Intermediate Hamiltonians for the Hellmann pseudopotential

In the continuum in three dimensions, H = −½∇² + V(r) in atomic units, with V(r) = −1/r + 2e^(−0.5r)/r. Bound the lowest level E with ℓ = 2 and with ℓ = 3, by splitting off a solvable Coulomb Hamiltonian H₀ and projecting the rest on N functions. Errors, in brackets, are relative to the binding energy.

Bounds are rounded outwards (lower ones down, upper ones up), and the Sturmians' κ and Z in the safe direction. Errors come from the printed numbers.

Write H = H₀ + W with W > 0. By Cauchy–Schwarz, W ≥ Σ|i⟩(B⁻¹)ᵢⱼ⟨j| for any N functions, where Bᵢⱼ = ⟨i|1/W|j⟩. Bazley takes H₀'s lowest eigenstates, so the levels are bounded below by those of an N×N matrix, but capped at the first level of H₀ that is left out. Ritz's upper bound uses ⟨i|W|j⟩ in place of B⁻¹. Integrals and eigenvalues are enclosed in interval arithmetic, and errors are measured from the middle of a validated node count's interval. The tables give that matrix's lowest eigenvalue, the cap, and the resulting bounds.

For ℓ = 2, −0.050489263 < E < −0.050489262, and the next level is between −0.02893 and −0.02892. The base potential −1.05/r leaves W = 0.05/r + 2e^(−0.5r)/r. H₀'s levels begin −49/800, −441/12800 and −0.02205, and its first two reduced radial functions are r³e^(−7r/20) and (1 − 7r/80)r³e^(−21r/80). In the first, ⟨1/W⟩ ≈ 154.825, whose inverse 0.00645891 replaces ⟨W⟩ = 6730451/447897600 ≈ 0.0150268. For N = 2, with normalized functions, B ≈ [[154.825, −82.9928], [−82.9928, 388.142]] and B⁻¹ ≈ [[0.00729504, 0.00155983], [0.00155983, 0.00290990]].
N | matrix's lowest | cap | lower | Ritz | lower, next level
1 | −0.05479 | −441/12800 | −0.0548 (8.5%) | −0.0462 (8.5%) | −0.0345 (19%)
2 | −0.05406 | −0.02205 | −0.0541 (7.2%) | −0.0487 (3.5%) | −0.0315 (8.9%)
3 | −0.05377 | −49/3200 | −0.0538 (6.6%) | −0.0491 (2.8%) | −0.0312 (7.9%)
4 | −0.05362 | −9/800 | −0.0537 (6.4%) | −0.0493 (2.4%) | −0.0311 (7.5%)
6 | −0.05347 | −49/7200 | −0.0535 (6.0%) | −0.0494 (2.2%) | −0.0309 (6.8%)

The deeper base −2.8/r, tuned for N = 6, has the levels −98/225, −0.245 and −0.1568. In its lowest state, ⟨1/W⟩ ≈ 1.800906, whose inverse 0.555276 replaces ⟨W⟩ ≈ 0.709804. For N = 2, with normalized functions, B ≈ [[1.800906, −0.7215181], [−0.7215181, 4.040119]] and B⁻¹ ≈ [[0.598068, 0.106808], [0.106808, 0.266592]].
N | matrix's lowest | cap | lower | Ritz | lower, next level
1 | 0.1197 | −0.245 | −0.245 (385%) | 0.275 (645%) | −0.245 (747%)
2 | −0.03590 | −0.1568 | −0.157 (211%) | −0.0265 (48%) | −0.157 (443%)
3 | −0.049874 | −49/450 | −0.1089 (116%) | −0.0494 (2.2%) | −0.1089 (276%)
4 | −0.05048680 | −0.08 | −0.0800 (58%) | −0.050472 (0.034%) | −0.0800 (177%)
6 | −0.05049045 | −98/2025 | −0.0504905 (0.0025%) | −0.0504861 (0.0063%) | −0.0484 (67%)
The cap sets the lower bound on E at N = 1, 2, 3 and 4.

Bound Coulomb states are not complete, but the Sturmians Sₙ, which are r³ e^(−κr) times Laguerre polynomials orthonormal in the weight 1/r, are. With a base −Z/r, they make H₀ + ½κ² diagonal, with entries κ(n + 3) − Z for n = 0, 1, …. Projecting W on Sₙ/r then proves E ≥ −½κ² if that diagonal plus B⁻¹ is positive, and no omitted entry is negative. Any Z ≥ 1 keeps W positive, and Z is taken about as large as the omitted entries allow. The Ritz column uses its own κ, at which −½κ² is its result. For N = 1, κ = 0.31847 and Z = 1.27 give the entries −0.31459 and 0.00388, and B⁻¹ ≈ 0.314616 lifts the first to 0.000026. For N = 2, κ = 0.317852 and Z = 1.58 give the entries −0.626444, −0.308592 and 0.00926. Then B ≈ [[1.5855502, −0.13489454], [−0.13489454, 1.5489899]], and the sum [[0.00895960, 0.0553344], [0.0553344, 0.341809]] has determinant 5.8×10⁻⁷.
N | κ | Z | lower | Sturmian Ritz | time
1 | 0.31847 | 1.27 | −0.05072 (0.46%) | −0.0491 (2.8%) | 70 ms
2 | 0.317852 | 1.58 | −0.050515 (0.051%) | −0.05024 (0.49%) | 0.2 s
3 | 0.3177797 | 1.9 | −0.0504920 (0.0054%) | −0.050444 (0.090%) | 0.3 s
4 | 0.3177725 | 2.2 | −0.05048969 (0.00085%) | −0.0504825 (0.013%) | 0.5 s
From below, four Sturmians beat the best result with six bound states.

For ℓ = 3, −0.0308296602 < E < −0.0308296601, and the next level is between −0.019724 and −0.019723. With the base −1.05/r, H₀'s levels begin −441/12800, −0.02205 and −49/3200, and its first two reduced radial functions are r⁴e^(−21r/80) and (1 − 21r/400)r⁴e^(−21r/100). In the first, ⟨1/W⟩ ≈ 331.076, whose inverse 0.00302045 replaces ⟨W⟩ ≈ 0.00390295. For N = 2, with normalized functions, B ≈ [[331.0761, −109.2566], [−109.2566, 594.1854]] and B⁻¹ ≈ [[0.00321557, 0.000591268], [0.000591268, 0.00179170]].
N | matrix's lowest | cap | lower | Ritz | lower, next level
1 | −0.031433 | −0.02205 | −0.03144 (2.0%) | −0.03055 (0.91%) | −0.0221 (12%)
2 | −0.031269 | −49/3200 | −0.03127 (1.4%) | −0.03069 (0.45%) | −0.02023 (2.6%)
3 | −0.031215 | −9/800 | −0.03122 (1.3%) | −0.03072 (0.36%) | −0.02011 (2.0%)
4 | −0.031188 | −441/51200 | −0.03119 (1.2%) | −0.030741 (0.29%) | −0.02007 (1.8%)
6 | −0.031162 | −0.0055125 | −0.03117 (1.1%) | −0.030753 (0.25%) | −0.02003 (1.6%)

The deeper base −2.4/r, tuned for N = 6, has the levels −0.18, −0.1152 and −0.08. In its lowest state, ⟨1/W⟩ ≈ 5.14381, whose inverse 0.194408 replaces ⟨W⟩ ≈ 0.228492. For N = 2, with normalized functions, B ≈ [[5.14381, −1.67653], [−1.67653, 9.29394]] and B⁻¹ ≈ [[0.206553, 0.0372599], [0.0372599, 0.114318]].
N | matrix's lowest | cap | lower | Ritz | lower, next level
1 | 0.01441 | −0.1152 | −0.1152 (274%) | 0.0485 (257%) | −0.1152 (484%)
2 | −0.02687 | −0.08 | −0.0800 (159%) | −0.0246 (20%) | −0.0800 (306%)
3 | −0.030679 | −72/1225 | −0.0588 (91%) | −0.03055 (0.91%) | −0.0588 (198%)
4 | −0.030829377 | −0.045 | −0.0450 (46%) | −0.0308280 (0.0054%) | −0.0450 (128%)
6 | −0.0308298503 | −0.0288 | −0.03082986 (0.00065%) | −0.03082936 (0.00097%) | −0.0288 (46%)
The cap sets the lower bound on E at N = 1, 2, 3 and 4.

With Sturmians, the entries are κ(n + 4) − Z. For N = 1, κ = 0.24843 and Z = 1.24 give the entries −0.24628 and 0.00215, and B⁻¹ ≈ 0.2462814 lifts the first to 1.4×10⁻⁶. For N = 2, κ = 0.248343 and Z = 1.49 give the entries −0.496628, −0.248285 and 0.000058. Then B ≈ [[2.0128553, −0.038151366], [−0.038151366, 1.9820114]], and the sum [[0.0003600, 0.009566], [0.009566, 0.2564]] has determinant 8.0×10⁻⁷.
N | κ | Z | lower | Sturmian Ritz | time
1 | 0.24843 | 1.24 | −0.030859 (0.095%) | −0.030776 (0.17%) | 80 ms
2 | 0.248343 | 1.49 | −0.0308372 (0.024%) | −0.030805 (0.080%) | 0.2 s
3 | 0.2483218 | 1.73 | −0.0308319 (0.0073%) | −0.030818 (0.038%) | 0.3 s
4 | 0.2483155 | 1.98 | −0.03083030 (0.0021%) | −0.0308247 (0.016%) | 0.5 s
6 | 0.24831325 | 2.4 | −0.030829736 (0.00025%) | −0.03082902 (0.0021%) | 0.9 s
From below, six Sturmians beat the best result with six bound states.